Three-index conditions on a few orbitals: trans-diazene (HNNH), (12e, 10o)

The model geometry is planar C2h, with these bond lengths in Å: N1–N2 1.23; N1–H1, N2–H2 1.04. Angle: H1–N1–N2 107°. Dihedral: H1–N1–N2–H2 180°. H is the Coulomb Hamiltonian of 12 electrons in the 10 natural orbitals of a ¹Ag CASSCF/cc-pVDZ solution, with 2 inner orbitals (1 ag, 1 bu) kept full. This finite model is defined by its integrals in double precision, and its lower bounds say nothing about the continuum.

Orbitals (C2h labels; main atomic weights):
1 (ag): mainly s; N 2s 86%, N 2p 10%
2 (bu): mixed; N 2s 51%, N 2p 48%
3 (ag): σ(N1–N2); N 2p 91%
4 (bu): mixed; N 2p 59%, H 1s 30%
5 (ag): σ(N–H); N 2p 59%, H 1s 40%
6 (au): π(N1–N2); N 2p 100%
7 (bg): π*(N1–N2); N 2p 99%
8 (bu): σ*(N–H, N–N); N 2p 61%, H 1s 36%
9 (ag): σ*(N–H); H 1s 48%, N 2p 38%
10 (bu): σ*(N–H, N–N); N 2s 36%, N 2p 30%, H 1s 30%

The determinant Φ with occupations |2222220000⟩ lies at −110.0046 hartree. E is H's lowest singlet eigenvalue, in millihartree (mEh) from there, and −E will be called the correlation energy. On which orbitals must T1 and T2′ be imposed to mend the DQG lower bound?

Energy bounds are rounded outwards (lower ones down, upper ones up). The gaps and percentages that follow come from the printed numbers.

⟨H⟩ is linear in the one- and two-electron density matrices (the moments), so its minimum under conditions that every state obeys is a lower bound, here certified in interval arithmetic. The minimizing moments are called the optimum. With annihilators a, occupations n = a†a and their total N, ⟨B†B⟩ ≥ 0 for any linear combination B of monomials aa (D), a†a† (Q) or a†a (G). For aaa (T1) or a†aa (T2), the three-electron terms cancel in ⟨B†B + BB†⟩ ≥ 0. T2′ is ⟨B†B + CC†⟩ ≥ 0, where C is of type a†aa and B adds single annihilators to it. The moments are spin-invariant, and obey the sum rules ⟨X(N − 12)⟩ = ⟨XS_z⟩ = 0 for X = 1 or a†a.

Full CI (3,620 ¹Ag functions) gives a state Ψ with the leading weights |2222220000⟩ 0.921, |2222202000⟩ 0.029, |2212211001⟩ 0.0052, |2221120110⟩ 0.0050, |2212211100⟩ 0.0038, |2221120011⟩ 0.0035 and occupations 1.995, 1.995, 1.977, 1.977, 1.971, 1.922, 0.083, 0.027, 0.027, 0.026. Ψ proves E ≤ −144.813 and is numerically exact, so a lower bound's gap to that is its own slack. DQG gives E ≥ −166.6 in 0.8 s, a gap of 21.787 mEh, or 15% of the correlation energy.

Restricted to k orbitals, T1 and T2′ are matrices with one row for each operator, or k(2k² − k + 1) spin-adapted rows. The DQG optimum, with (uncertified) occupations 1.989, 1.989, 1.970, 1.973, 1.965, 1.912, 0.110, 0.032, 0.031, 0.029, violates them by over 10⁻⁵ on 2 of the 45 pairs, 32 of the 120 triples and 129 of the 210 quadruples of orbitals. An eigenvalue is the least value of a condition's mean square over B with coefficients of norm 1. Each line below adds the conditions on one of the most violated sets to DQG, or on all sets of a size at once, as separate matrices.
orbitals | rows | lowest eigenvalue | E ≥ | DQG gap closed
{1,2} | 14 | −0.00032 | −166.6 | 0%
{2,3} | 14 | −0.00001 | −166.6 | 0%
{3,5,8} | 48 | −0.0027 | −166.6 | 0%
{8,9,10} | 48 | −0.0023 | −166.6 | 0%
{5,8,10} | 48 | −0.0022 | −166.6 | 0%
{3,5,8,10} | 116 | −0.0051 | −166.0 | 2.8%
{4,5,8,9} | 116 | −0.0043 | −166.5 | 0.5%
{5,6,7,8} | 116 | −0.0040 | −166.5 | 0.5%
{3,4,5,8} | 116 | −0.0038 | −166.5 | 0.5%
all pairs | 630 | – | −166.6 | 0%
all triples | 5760 | – | −166.4 | 0.9%

Now grow the best of those quadruples, 3 [σ(N1–N2)], 5 [σ(N–H)] and 8, 10 [σ*(N–H, N–N)], by adding each time the orbital that exposes the lowest eigenvalue. The DQG optimum violates T1 on the set. Take B₁ = a₈↑a₅↓a₅↑ and B₂ = a₈↑a₅↓a₃↑ (braces are anticommutators).
rounded mean of | Ψ | DQG
{B₁†, B₁} = n₅↑n₅↓n₈↑ + (1−n₅↑)(1−n₅↓)(1−n₈↑) = 1 − n₅↑ − n₅↓ − n₈↑ + n₅↑n₅↓ + n₅↑n₈↑ + n₅↓n₈↑ | 0.0090 | 0.0085
{B₂†, B₂} = n₃↑n₅↓n₈↑ + (1−n₃↑)(1−n₅↓)(1−n₈↑) | 0.0063 | 0.0014
{B₁†, B₂} = [n₅↓n₈↑ − (1−n₅↓)(1−n₈↑)]a†₅↑a₃↑ = −(1 − n₅↓ − n₈↑)a†₅↑a₃↑ | −0.0040 | −0.0042
In the last column the cross term's size exceeds the Cauchy–Schwarz limit √(0.0085×0.0014) = 0.0034. For B = B₁ + 2B₂, ⟨B†B + BB†⟩ = 0.0085 + 4×0.0014 − 4×0.0042 = −0.0027, against 0.0182 in Ψ.
The DQG optimum violates T2′ on the set. Take B₁ = a†₈↓a₁₀↑a₅↑, B₂ = a†₁₀↓a₈↑a₅↑, B₃ = a†₅↓a₅↑a₃↑ and B₄ = a†₈↓a₈↑a₃↑.
rounded mean of | Ψ | DQG
{B₁†, B₁} = n₅↑(1−n₈↓)n₁₀↑ + (1−n₅↑)n₈↓(1−n₁₀↑) = n₈↓ − n₅↑n₈↓ + n₅↑n₁₀↑ − n₈↓n₁₀↑ | 0.0127 | 0.0129
{B₂†, B₂} = n₅↑n₈↑(1−n₁₀↓) + (1−n₅↑)(1−n₈↑)n₁₀↓ | 0.0079 | 0.0061
{B₃†, B₃} = n₃↑n₅↑(1−n₅↓) + (1−n₃↑)(1−n₅↑)n₅↓ | 0.0063 | 0.0030
{B₄†, B₄} = n₃↑n₈↑(1−n₈↓) + (1−n₃↑)(1−n₈↑)n₈↓ | 0.0072 | 0.0023
{B₁†, B₂} = −[n₅↑ + (1−n₅↑)]a†₁₀↑a†₁₀↓a₈↓a₈↑ = −a†₁₀↑a†₁₀↓a₈↓a₈↑ | −0.0029 | −0.0035
{B₁†, B₃} = −[n₅↑ + (1−n₅↑)]a†₅↓a†₁₀↑a₈↓a₃↑ = −a†₅↓a†₁₀↑a₈↓a₃↑ | −0.0023 | −0.0019
{B₁†, B₄} = [(1−n₈↓) + n₈↓]a†₅↑a†₁₀↑a₈↑a₃↑ = a†₅↑a†₁₀↑a₈↑a₃↑ | 0.0052 | 0.0047
{B₂†, B₃} = −[n₅↑ + (1−n₅↑)]a†₅↓a†₈↑a₁₀↓a₃↑ = −a†₅↓a†₈↑a₁₀↓a₃↑ | −0.0001 | −0.0016
{B₂†, B₄} = −[n₈↑ + (1−n₈↑)]a†₅↑a†₈↓a₁₀↓a₃↑ = −a†₅↑a†₈↓a₁₀↓a₃↑ | −0.0011 | 0.0004
{B₃†, B₄} = [n₃↑ + (1−n₃↑)]a†₅↑a†₈↓a₈↑a₅↓ = a†₅↑a†₈↓a₈↑a₅↓ | −0.0014 | 0.0011
For B = B₁ + B₂ + B₃ − 2B₄, the last column gives ⟨B†B + BB†⟩ = 0.0129 + 0.0061 + 0.0030 + 4×0.0023 − 2×0.0035 − 2×0.0019 − 4×0.0047 − 2×0.0016 − 4×0.0004 − 4×0.0011 = −0.0076, against 0.0343 in Ψ. With 116 rows on {3,5,8,10} (0.9 s), E ≥ −166.0: 2.8% of the DQG gap is closed.

Adding orbital 1, 2, 4, 6, 7 or 9 would expose an eigenvalue of −0.0034, −0.0018, −0.0025, −0.00075, −0.0015 or −0.0038, so 9 [σ*(N–H)] is next. The previous optimum violates T2′ on the enlarged set. Take B₁ = a†₉↑a₁₀↑a₅↑, B₂ = a†₉↑a₈↑a₅↑, B₃ = a†₉↑a₈↑a₃↑ and B₄ = a†₉↑a₁₀↑a₃↑.
rounded mean of | Ψ | optimum
{B₁†, B₁} = n₅↑(1−n₉↑)n₁₀↑ + (1−n₅↑)n₉↑(1−n₁₀↑) = n₉↑ − n₅↑n₉↑ + n₅↑n₁₀↑ − n₉↑n₁₀↑ | 0.01562 | 0.01355
{B₂†, B₂} = n₅↑n₈↑(1−n₉↑) + (1−n₅↑)(1−n₈↑)n₉↑ | 0.01256 | 0.01222
{B₃†, B₃} = n₃↑n₈↑(1−n₉↑) + (1−n₃↑)(1−n₈↑)n₉↑ | 0.01065 | 0.00724
{B₄†, B₄} = n₃↑(1−n₉↑)n₁₀↑ + (1−n₃↑)n₉↑(1−n₁₀↑) | 0.00732 | 0.00352
{B₁†, B₂} = [n₅↑(1−n₉↑) − (1−n₅↑)n₉↑]a†₁₀↑a₈↑ = (n₅↑ − n₉↑)a†₁₀↑a₈↑ | −0.00175 | −0.00318
{B₁†, B₃} = [(1−n₉↑) + n₉↑]a†₅↑a†₁₀↑a₈↑a₃↑ = a†₅↑a†₁₀↑a₈↑a₃↑ | 0.00521 | 0.00471
{B₁†, B₄} = [(1−n₉↑)n₁₀↑ − n₉↑(1−n₁₀↑)]a†₅↑a₃↑ = −(n₉↑ − n₁₀↑)a†₅↑a₃↑ | −0.00162 | −0.00301
{B₂†, B₃} = [n₈↑(1−n₉↑) − (1−n₈↑)n₉↑]a†₅↑a₃↑ = (n₈↑ − n₉↑)a†₅↑a₃↑ | −0.00454 | −0.00534
{B₂†, B₄} = [(1−n₉↑) + n₉↑]a†₅↑a†₈↑a₁₀↑a₃↑ = a†₅↑a†₈↑a₁₀↑a₃↑ | 0.00117 | 0.00188
{B₃†, B₄} = [n₃↑(1−n₉↑) − (1−n₃↑)n₉↑]a†₈↑a₁₀↑ = (n₃↑ − n₉↑)a†₈↑a₁₀↑ | 0.00407 | 0.00260
For B = B₁ − B₂ − 2B₃ + 2B₄, the last column gives ⟨B†B + BB†⟩ = 0.01355 + 0.01222 + 4×0.00724 + 4×0.00352 + 2×0.00318 − 4×0.00471 − 4×0.00301 − 4×0.00534 − 4×0.00188 − 8×0.00260 = −0.00539, against 0.02084 in Ψ. With 230 rows on {3,5,8,9,10} (0.9 s), E ≥ −165.6: 4.6% of the DQG gap is closed.

Adding orbital 1, 2, 4, 6 or 7 would expose an eigenvalue of −0.0034, −0.0024, −0.0050, −0.0010 or −0.0011, so 4 [mixed] is next. The previous optimum violates T1 on the enlarged set. Take B₁ = a₁₀↑a₅↑a₄↑ and B₂ = a₉↑a₅↑a₃↑.
rounded mean of | Ψ | optimum
{B₁†, B₁} = n₄↑n₅↑n₁₀↑ + (1−n₄↑)(1−n₅↑)(1−n₁₀↑) = 1 − n₄↑ − n₅↑ − n₁₀↑ + n₄↑n₅↑ + n₄↑n₁₀↑ + n₅↑n₁₀↑ | 0.0072 | 0.0054
{B₂†, B₂} = n₃↑n₅↑n₉↑ + (1−n₃↑)(1−n₅↑)(1−n₉↑) | 0.0065 | 0.0039
{B₁†, B₂} = [n₅↑ + (1−n₅↑)]a†₄↑a†₁₀↑a₉↑a₃↑ = a†₄↑a†₁₀↑a₉↑a₃↑ | 0.0052 | 0.0060
In the last column the cross term's size exceeds the Cauchy–Schwarz limit √(0.0054×0.0039) = 0.0046. For B = B₁ − B₂, ⟨B†B + BB†⟩ = 0.0054 + 0.0039 − 2×0.0060 = −0.0027, against 0.0033 in Ψ.
The previous optimum violates T2′ on the enlarged set. Take B₁ = a†₈↓a₉↑a₃↓, B₂ = a†₈↓a₉↑a₅↓, B₃ = a†₈↓a₈↑a₄↓ and B₄ = a†₈↓a₁₀↑a₄↓.
rounded mean of | Ψ | optimum
{B₁†, B₁} = n₃↓(1−n₈↓)n₉↑ + (1−n₃↓)n₈↓(1−n₉↑) = n₈↓ − n₃↓n₈↓ + n₃↓n₉↑ − n₈↓n₉↑ | 0.0125 | 0.0120
{B₂†, B₂} = n₅↓(1−n₈↓)n₉↑ + (1−n₅↓)n₈↓(1−n₉↑) | 0.0113 | 0.0094
{B₃†, B₃} = n₄↓n₈↑(1−n₈↓) + (1−n₄↓)(1−n₈↑)n₈↓ | 0.0092 | 0.0072
{B₄†, B₄} = n₄↓(1−n₈↓)n₁₀↑ + (1−n₄↓)n₈↓(1−n₁₀↑) | 0.0102 | 0.0068
{B₁†, B₂} = [(1−n₈↓)n₉↑ − n₈↓(1−n₉↑)]a†₃↓a₅↓ = −(n₈↓ − n₉↑)a†₃↓a₅↓ | 0.0041 | 0.0049
{B₁†, B₃} = [(1−n₈↓) + n₈↓]a†₃↓a†₉↑a₈↑a₄↓ = a†₃↓a†₉↑a₈↑a₄↓ | 0.0004 | 0.0002
{B₁†, B₄} = [(1−n₈↓) + n₈↓]a†₃↓a†₉↑a₁₀↑a₄↓ = a†₃↓a†₉↑a₁₀↑a₄↓ | 0.0027 | 0.0029
{B₂†, B₃} = [(1−n₈↓) + n₈↓]a†₅↓a†₉↑a₈↑a₄↓ = a†₅↓a†₉↑a₈↑a₄↓ | −0.0044 | −0.0049
{B₂†, B₄} = [(1−n₈↓) + n₈↓]a†₅↓a†₉↑a₁₀↑a₄↓ = a†₅↓a†₉↑a₁₀↑a₄↓ | −0.0034 | −0.0035
{B₃†, B₄} = [n₄↓(1−n₈↓) − (1−n₄↓)n₈↓]a†₈↑a₁₀↑ = (n₄↓ − n₈↓)a†₈↑a₁₀↑ | −0.0020 | −0.0031
For B = B₁ − B₂ − B₃ − B₄, the last column gives ⟨B†B + BB†⟩ = 0.0120 + 0.0094 + 0.0072 + 0.0068 − 2×0.0049 − 2×0.0002 − 2×0.0029 − 2×0.0049 − 2×0.0035 − 2×0.0031 = −0.0036, against 0.0092 in Ψ. With 402 rows on {3,4,5,8,9,10} (1.4 s), E ≥ −162.64: 18% of the DQG gap is closed.

Adding orbital 1, 2, 6 or 7 would expose an eigenvalue of −0.0035, −0.0042, −0.00091 or −0.0018, so 2 [mixed] is next. The previous optimum violates T1 on the enlarged set. Take B₁ = a₈↑a₄↑a₂↑, B₂ = a₉↑a₃↑a₂↑, B₃ = a₁₀↑a₅↑a₃↑ and B₄ = a₉↑a₅↑a₄↑, with {B₁†, B₃} = 0.
rounded mean of | Ψ | optimum
{B₁†, B₁} = n₂↑n₄↑n₈↑ + (1−n₂↑)(1−n₄↑)(1−n₈↑) = 1 − n₂↑ − n₄↑ − n₈↑ + n₂↑n₄↑ + n₂↑n₈↑ + n₄↑n₈↑ | 0.010315 | 0.012291
{B₂†, B₂} = n₂↑n₃↑n₉↑ + (1−n₂↑)(1−n₃↑)(1−n₉↑) | 0.011673 | 0.011616
{B₃†, B₃} = n₃↑n₅↑n₁₀↑ + (1−n₃↑)(1−n₅↑)(1−n₁₀↑) | 0.003980 | 0.004310
{B₄†, B₄} = n₄↑n₅↑n₉↑ + (1−n₄↑)(1−n₅↑)(1−n₉↑) | 0.001802 | 0.001110
{B₁†, B₂} = [n₂↑ + (1−n₂↑)]a†₄↑a†₈↑a₉↑a₃↑ = a†₄↑a†₈↑a₉↑a₃↑ | −0.002311 | −0.003442
{B₁†, B₄} = −[n₄↑ + (1−n₄↑)]a†₂↑a†₈↑a₉↑a₅↑ = −a†₂↑a†₈↑a₉↑a₅↑ | 0.000628 | 0.001847
{B₂†, B₃} = −[n₃↑ + (1−n₃↑)]a†₂↑a†₉↑a₁₀↑a₅↑ = −a†₂↑a†₉↑a₁₀↑a₅↑ | −0.000223 | −0.001372
{B₂†, B₄} = [n₉↑ + (1−n₉↑)]a†₂↑a†₃↑a₅↑a₄↑ = a†₂↑a†₃↑a₅↑a₄↑ | 0.000024 | −0.000165
{B₃†, B₄} = [n₅↑ + (1−n₅↑)]a†₃↑a†₁₀↑a₉↑a₄↑ = a†₃↑a†₁₀↑a₉↑a₄↑ | 0.001658 | 0.001853
For B = 2B₁ + B₂ + 5B₃ − 10B₄, the last column gives ⟨B†B + BB†⟩ = 4×0.012291 + 0.011616 + 25×0.004310 + 100×0.001110 − 4×0.003442 − 40×0.001847 − 10×0.001372 + 20×0.000165 − 100×0.001853 = −0.003838, against 0.129759 in Ψ.
The previous optimum violates T2′ on the enlarged set. Take B₁ = a†₁₀↓a₄↑a₂↑, B₂ = a†₈↓a₄↑a₂↑, B₃ = a†₉↓a₅↑a₂↑ and B₄ = a†₄↓a₈↑a₂↑.
rounded mean of | Ψ | optimum
{B₁†, B₁} = n₂↑n₄↑(1−n₁₀↓) + (1−n₂↑)(1−n₄↑)n₁₀↓ = n₁₀↓ + n₂↑n₄↑ − n₂↑n₁₀↓ − n₄↑n₁₀↓ | 0.97587 | 0.97588
{B₂†, B₂} = n₂↑n₄↑(1−n₈↓) + (1−n₂↑)(1−n₄↑)n₈↓ | 0.97531 | 0.97545
{B₃†, B₃} = n₂↑n₅↑(1−n₉↓) + (1−n₂↑)(1−n₅↑)n₉↓ | 0.97526 | 0.97291
{B₄†, B₄} = n₂↑(1−n₄↓)n₈↑ + (1−n₂↑)n₄↓(1−n₈↑) | 0.00426 | 0.00241
{B₁†, B₂} = −[n₂↑n₄↑ − (1−n₂↑)(1−n₄↑)]a†₈↓a₁₀↓ = (1 − n₂↑ − n₄↑)a†₈↓a₁₀↓ | 0.00159 | 0.00190
{B₁†, B₃} = −[n₂↑ + (1−n₂↑)]a†₄↑a†₉↓a₁₀↓a₅↑ = −a†₄↑a†₉↓a₁₀↓a₅↑ | 0.00308 | 0.00316
{B₁†, B₄} = −[n₂↑ + (1−n₂↑)]a†₄↑a†₄↓a₁₀↓a₈↑ = −a†₄↑a†₄↓a₁₀↓a₈↑ | 0.01935 | 0.02157
{B₂†, B₃} = −[n₂↑ + (1−n₂↑)]a†₄↑a†₉↓a₈↓a₅↑ = −a†₄↑a†₉↓a₈↓a₅↑ | 0.00306 | 0.00317
{B₂†, B₄} = −[n₂↑ + (1−n₂↑)]a†₄↑a†₄↓a₈↓a₈↑ = −a†₄↑a†₄↓a₈↓a₈↑ | 0.02179 | 0.02332
{B₃†, B₄} = [n₂↑ + (1−n₂↑)]a†₄↓a†₅↑a₉↓a₈↑ = a†₄↓a†₅↑a₉↓a₈↑ | 0.03717 | 0.03812
For B = B₁ + B₂ + 2B₃ − 44B₄, the last column gives ⟨B†B + BB†⟩ = 0.97588 + 0.97545 + 4×0.97291 + 1936×0.00241 + 2×0.00190 + 4×0.00316 − 88×0.02157 + 4×0.00317 − 88×0.02332 − 176×0.03812 = −0.12159, against 3.96508 in Ψ. With 644 rows on {2,3,4,5,8,9,10} (2.9 s), E ≥ −160.73: 27% of the DQG gap is closed.

Adding orbital 1, 6 or 7 would expose an eigenvalue of −0.0045, −0.0012 or −0.0015, so 1 [mainly s] is next. With 968 rows on {1,2,3,4,5,8,9,10} (7.6 s), E ≥ −154.37: 56% of the DQG gap is closed.

Adding orbital 6 or 7 would expose an eigenvalue of −0.0014 or −0.0012, so 6 [π(N1–N2)] is next. With 1,386 rows on {1,2,3,4,5,6,8,9,10} (14 s), E ≥ −153.23: 61% of the DQG gap is closed.

Orbital 7 [π*(N1–N2)] comes last. With 1,910 rows on {1,2,3,4,5,6,7,8,9,10} (15 s), E ≥ −145.529: 97% of the DQG gap is closed, and 0.716 mEh (0.49% of the correlation energy) is left.

So 8 of the 10 orbitals, with 51% of the rows, bring 58% of what all 10 gain.